The best order of 8 unequal ions in a linear harmonic trap

8 classical particles move on the x axis: 5 of kind A (charge q = 1, trap energy 1.5x²), 1 of kind B (charge q = 4, trap energy 0.5x²) and 2 of kind C (charge q = 4, trap energy 2x²). A pair at distance r adds qq′/r. Find the order in the ground state, and enclose its energy E₀.

Bounds, including the cost of other orders, are rounded outwards (lower ones down, upper ones up), and the closest rival's energy down and its slack up. Percentages come from the printed bounds.

Clusters first. Write each trap energy as kx²/2. The k total 24, so Lagrange's identity bounds the trap energy below by Σ_pairs kk′r²/48, and each pair can be minimized alone.
pair | number | energy | best r | minimum
AA | 10 | (3/16)r² + 1/r | 1.387 | 1.0817
AB | 5 | (1/16)r² + 4/r | 3.175 | 1.8899
AC | 10 | (1/4)r² + 4/r | 2 | 3.0000
BC | 2 | (1/12)r² + 16/r | 4.579 | 5.2415
CC | 1 | (1/3)r² + 16/r | 2.884 | 8.3203
So E₀ ≥ 69.06. The sum of a triple's three such pair energies has the minimum (certified as below) AAA 3.621 (×10), AAB 5.016 (×10), AAC 7.554 (×20), BAC 10.165 (×10), CAC 14.687 (×5), BCC 19.715 (×1). Each pair lies in 6 triples, and dividing the total by 6 gives E₀ ≥ 72.04. The 70 clusters of 4, divided by 15, give 74.54. The 56 clusters of 5, divided by 20, give 76.78.

In a fixed order each pair energy is convex in x′ − x, so it lies above its tangent at trial positions, a constant force qq′/r². The particles then decouple. With G the net force on one from the others, minimizing kx²/2 − Gx gives E ≥ E_trial − Σ (kx − G)²/(2k) for that whole order. Take BCAAAAAC at −4.19, −1.73, −0.76, −0.29, 0.16, 0.61, 1.1, 2.17. For each later particle, a row gives the distance, the pair energy and the force on that particle.
B₁ | 2.46, 6.504, 2.644 | 3.43, 1.166, 0.34 | 3.9, 1.026, 0.263 | 4.35, 0.92, 0.211 | 4.8, 0.833, 0.174 | 5.29, 0.756, 0.143 | 6.36, 2.516, 0.396
C₂ | 0.97, 4.124, 4.251 | 1.44, 2.778, 1.929 | 1.89, 2.116, 1.12 | 2.34, 1.709, 0.731 | 2.83, 1.413, 0.499 | 3.9, 4.103, 1.052
A₃ | 0.47, 2.128, 4.527 | 0.92, 1.087, 1.181 | 1.37, 0.73, 0.533 | 1.86, 0.538, 0.289 | 2.93, 1.365, 0.466
A₄ | 0.45, 2.222, 4.938 | 0.9, 1.111, 1.235 | 1.39, 0.719, 0.518 | 2.46, 1.626, 0.661
A₅ | 0.45, 2.222, 4.938 | 0.94, 1.064, 1.132 | 2.01, 1.99, 0.99
A₆ | 0.49, 2.041, 4.165 | 1.56, 2.564, 1.644
A₇ | 1.07, 3.738, 3.494
particle | G | kx | slack
B₁ | −4.171 | −4.19 | 0.00018
C₂ | −6.938 | −6.92 | 4.1×10⁻⁵
A₃ | −2.405 | −2.28 | 0.0026
A₄ | −0.633 | −0.87 | 0.0094
A₅ | 0.39 | 0.48 | 0.0014
A₆ | 1.802 | 1.83 | 0.00013
A₇ | 3.252 | 3.3 | 0.00038
C₈ | 8.703 | 8.68 | 6.6×10⁻⁵
The rows' pair energies sum to 13.721 + 16.243 + 5.848 + 5.678 + 5.276 + 4.605 + 3.738, and the trap adds 27.586. The minimum for BCAAAAAC is therefore in [82.680, 82.696].

trial for BCAAAAAC | lower | upper | gap/E₀
equal spacing 0.9 from −3.55, matched to the equilibrium | −172 | 105 | 335%
equilibrium rounded to 0.1 | 80.4 | 82.9 | 3.0%
equilibrium rounded to 0.01 | 82.680 | 82.696 | 0.019%
equilibrium rounded to 0.001 | 82.69417 | 82.69443 | 0.00031%
Measured from the final upper bound, the cluster bounds leave 16%, 13%, 9.9% and 7.2%.

The closest rival, BACAAAAC, taken at −4.02, −1.93, −1.08, −0.25, 0.2, 0.66, 1.14, 2.22, has the unbalanced forces 0.003, 0.107, −0.142, −0.127, 0.387, −0.378, 0.208, −0.059, so it can't go below its energy less its slack, 85.741 − 0.064 = 85.677. Certifying all 84 orders (up to reflection) at their equilibria, in interval arithmetic, took 0.2 s. The table has the lowest 14 and the highest two.
rank | order | spacings | E, at least
1 | BCAAAAAC | 2.45, 0.97, 0.48, 0.45, 0.45, 0.49, 1.07 | 82.69441
2 | BACAAAAC | 2.09, 0.84, 0.83, 0.46, 0.45, 0.49, 1.07 | 85.73
3 | BAAAAACC | 2.03, 0.54, 0.46, 0.44, 0.45, 0.83, 1.47 | 86.31
4 | ACAAAACB | 0.84, 0.87, 0.46, 0.45, 0.48, 0.97, 2.45 | 87.06
5 | BAACAAAC | 2.07, 0.54, 0.77, 0.78, 0.46, 0.49, 1.08 | 87.39
6 | BAAAACAC | 2.04, 0.53, 0.47, 0.45, 0.77, 0.81, 1.10 | 87.63
7 | BAAACAAC | 2.06, 0.53, 0.47, 0.75, 0.77, 0.50, 1.08 | 87.99
8 | AACAAACB | 0.55, 0.76, 0.80, 0.46, 0.48, 0.97, 2.45 | 89.69
9 | ACAAACAB | 0.83, 0.88, 0.46, 0.46, 0.83, 0.84, 2.10 | 90.23
10 | AAACAACB | 0.54, 0.47, 0.73, 0.78, 0.49, 0.98, 2.45 | 91.15
11 | AAAAACCB | 0.55, 0.47, 0.44, 0.44, 0.78, 1.38, 2.44 | 91.27
12 | AAAACACB | 0.54, 0.46, 0.44, 0.74, 0.80, 1.01, 2.45 | 91.64
13 | ACAACAAB | 0.82, 0.88, 0.48, 0.78, 0.76, 0.54, 2.07 | 92.04
14 | ACCAAAAB | 0.81, 1.26, 0.76, 0.45, 0.46, 0.53, 2.05 | 92.81
83 | AAABCCAA | 0.50, 0.43, 0.64, 1.16, 1.15, 0.70, 0.52 | 120.25
84 | AAACBCAA | 0.51, 0.44, 0.68, 1.13, 1.12, 0.69, 0.51 | 121.32
The first equilibrium's energy is at most 82.69442. So 82.69441 ≤ E₀ ≤ 82.69442, and the ground state is BCAAAAAC. Any inequivalent order costs at least 3.0 more, about 3.6% of E₀.